Density-matrix conditions for a seven-site cluster with 10 bonds in the Hubbard model

The seven sites have one orbital each, and the 10 bonds are 1–2–3–4–5–6, 1–3, 1–7, 3–6, 3–7 and 4–6. The Hamiltonian is H = −t Σ hᵢⱼ + Σ εᵢnᵢ + U Σ nᵢ↑nᵢ↓, where hᵢⱼ = Σσ (c†ᵢσ cⱼσ + h.c.) hops along a bond. Here t = 1 and U = 6, so energies are in units of t. The site energy εᵢ is −3 on sites 4 and 6, and 0 elsewhere.

We bound E₀, the lowest energy of this finite lattice model with four electrons and any spin, by minimizing ⟨H⟩ under conditions that every two-electron density matrix obeys. The dual solutions are verified in interval arithmetic.

Bounds are rounded outwards (lower ones down, upper ones up). Gaps, gains and their percentages come from the printed numbers.

The one-electron levels are −4.902, −2.347, −2, 0, 0.337, 1.221 and 1.691, so four free electrons close a shell below a gap of 0.347. The best determinant found, which breaks spin symmetry with |n↑ − n↓| up to 0.75, gives E₀ ≤ −11.1115 and a Lanczos vector of spin 0 over 441 determinants gives E₀ ≤ −12.2400, a correlation energy of 1.1285.

Averaged over spin rotations and the four permutations of the sites that preserve H, the one- and two-electron density matrices have 287 distinct entries, which fix ⟨H⟩ and are tied by ⟨Σnᵢ⟩ = 4 and ⟨c†c(Σnᵢ − 4)⟩ = 0. Condition D asks for ⟨A†A⟩ ≥ 0 for every combination A of products cc, which gives blocks of 28 singlet and 21 triplet pairs. Alone, it lets all 6 electron pairs take the ground state of two electrons with the one-body terms divided by 3. That energy is at least −2.7452 for a singlet and −2.4164 for a triplet, so E₀ ≥ 6×(−2.7452) = −16.4712. This puts 3.34 electrons in one orbital.

Q does the same for c†c†, and G for c†c less a constant, with 49 charge and 49 spin operators. T1 and T2 ask for ⟨A†A + AA†⟩ ≥ 0 with A made of ccc or of c†cc, in which three-electron terms cancel; T2 has 343 spin-½ and 147 spin-3/2 operators. Symmetry splits the blocks further.

conditions | largest block | seconds | E₀ ≥ | gap/correlation energy
DQ | 17 | 0.07 | −12.965 | 64%
DG | 27 | 0.1 | −12.2982 | 5.2%
DQG | 27 | 0.2 | −12.2795 | 3.5%
DQG + T1 | 50 | 0.4 | −12.2590 | 1.7%
DQG + T2 terms within a bond | 38 | 0.2 | −12.2784 | 3.4%
DQG + T2 terms on any two sites | 71 | 0.3 | −12.2655 | 2.3%
DQG + T1 + T2 | 155 | 2.4 | −12.2437 | 0.33%

The optima found violate the missing conditions by these lowest eigenvalues, for A with a unit vector of coefficients over distinct products of spin orbitals.

optimum | Q (singlet, triplet) | G (charge, spin) | T1 (spin ½, 3/2) | T2 (spin ½, 3/2)
D | −0.92, −0.92 | −1.1, −3.3 | −0.99, −0.99 | −3.3, −3.3
DQ | imposed | −0.13, −0.15 | −0.061, −0.061 | −0.21, −0.16
DG | −0.036, −0.0018 | imposed | −0.038, −0.0095 | −0.045, −0.026
DQG | imposed | imposed | −0.0076, −0.0015 | −0.012, −0.013
DQG + T1 | imposed | imposed | imposed | −0.0046, −0.0049

A most violated T2 operator at the DQG optimum has 0%, 17% and 83% of its weight on one, two and three sites. Of the 0.0358 that T1 and T2 gain together, T1 alone brings 57% and T2 within bonds 3%. Taking one block out of DQG lowers its unrounded bound by 1.046 for D's singlets, 0.128 for G's spin block, 0.018 for Q's singlets, 0.015 for G's charge block and 0.006 for D's triplets, and by under 0.001 for Q's triplets. Some of the uncertified optimal moments compare with the symmetry-averaged trial state's as follows.

moment | DQ | DQG | all five | trial state
⟨n₁⟩ | 0.591 | 0.573 | 0.577 | 0.578
⟨n₂⟩ | 0.443 | 0.451 | 0.455 | 0.455
⟨n₃⟩ | 0.574 | 0.570 | 0.563 | 0.563
⟨n₄⟩ | 0.831 | 0.850 | 0.853 | 0.852
⟨n₅⟩ | 0.286 | 0.255 | 0.246 | 0.244
⟨n₁↑n₁↓⟩ | 0.009 | 0.029 | 0.030 | 0.030
⟨n₂↑n₂↓⟩ | 0.002 | 0.010 | 0.011 | 0.011
⟨n₃↑n₃↓⟩ | 0.010 | 0.030 | 0.034 | 0.034
⟨n₄↑n₄↓⟩ | 0.038 | 0.048 | 0.049 | 0.049
⟨n₅↑n₅↓⟩ | 0.001 | 0.004 | 0.005 | 0.005
⟨h₁₂⟩ | 0.933 | 0.930 | 0.938 | 0.940
⟨h₁₃⟩ | 0.922 | 0.942 | 0.953 | 0.955
⟨h₂₃⟩ | 0.835 | 0.853 | 0.862 | 0.865
⟨h₃₄⟩ | 0.473 | 0.452 | 0.433 | 0.429
⟨h₄₅⟩ | 0.877 | 0.802 | 0.801 | 0.801
⟨S₁·S₂⟩ | −0.154 | −0.115 | −0.118 | −0.119
⟨S₁·S₃⟩ | −0.209 | −0.142 | −0.141 | −0.142
⟨S₂·S₃⟩ | −0.114 | −0.092 | −0.092 | −0.092
⟨S₃·S₄⟩ | −0.042 | −0.032 | −0.024 | −0.024
natural occupation 1 | 1.878 | 1.874 | 1.877 | 1.879
natural occupation 2 | 1.843 | 1.745 | 1.756 | 1.757
natural occupation 3 | 0.122 | 0.232 | 0.230 | 0.228
natural occupation 4 | 0.065 | 0.055 | 0.055 | 0.055

As U varies, the first three rungs give these lower bounds.

U | best determinant | trial spin | E₀ ≤ | DQ | DG | DQG | last gap/correlation energy
−4 | −20.98086 | 0 | −20.99032 | −31.531 | −20.99177 | −20.99064 | 3.4%
1 | −13.8296 | 0 | −13.8925 | −13.980 | −13.8994 | −13.8936 | 1.7%
2 | −13.1722 | 0 | −13.4074 | −13.635 | −13.423 | −13.4118 | 1.9%
4 | −11.963 | 0 | −12.705 | −13.214 | −12.739 | −12.724 | 2.6%
8 | −10.584 | 0 | −11.918 | −12.798 | −12.005 | −11.983 | 4.9%
16 | −9.644 | 0 | −11.269 | −12.469 | −11.461 | −11.424 | 9.5%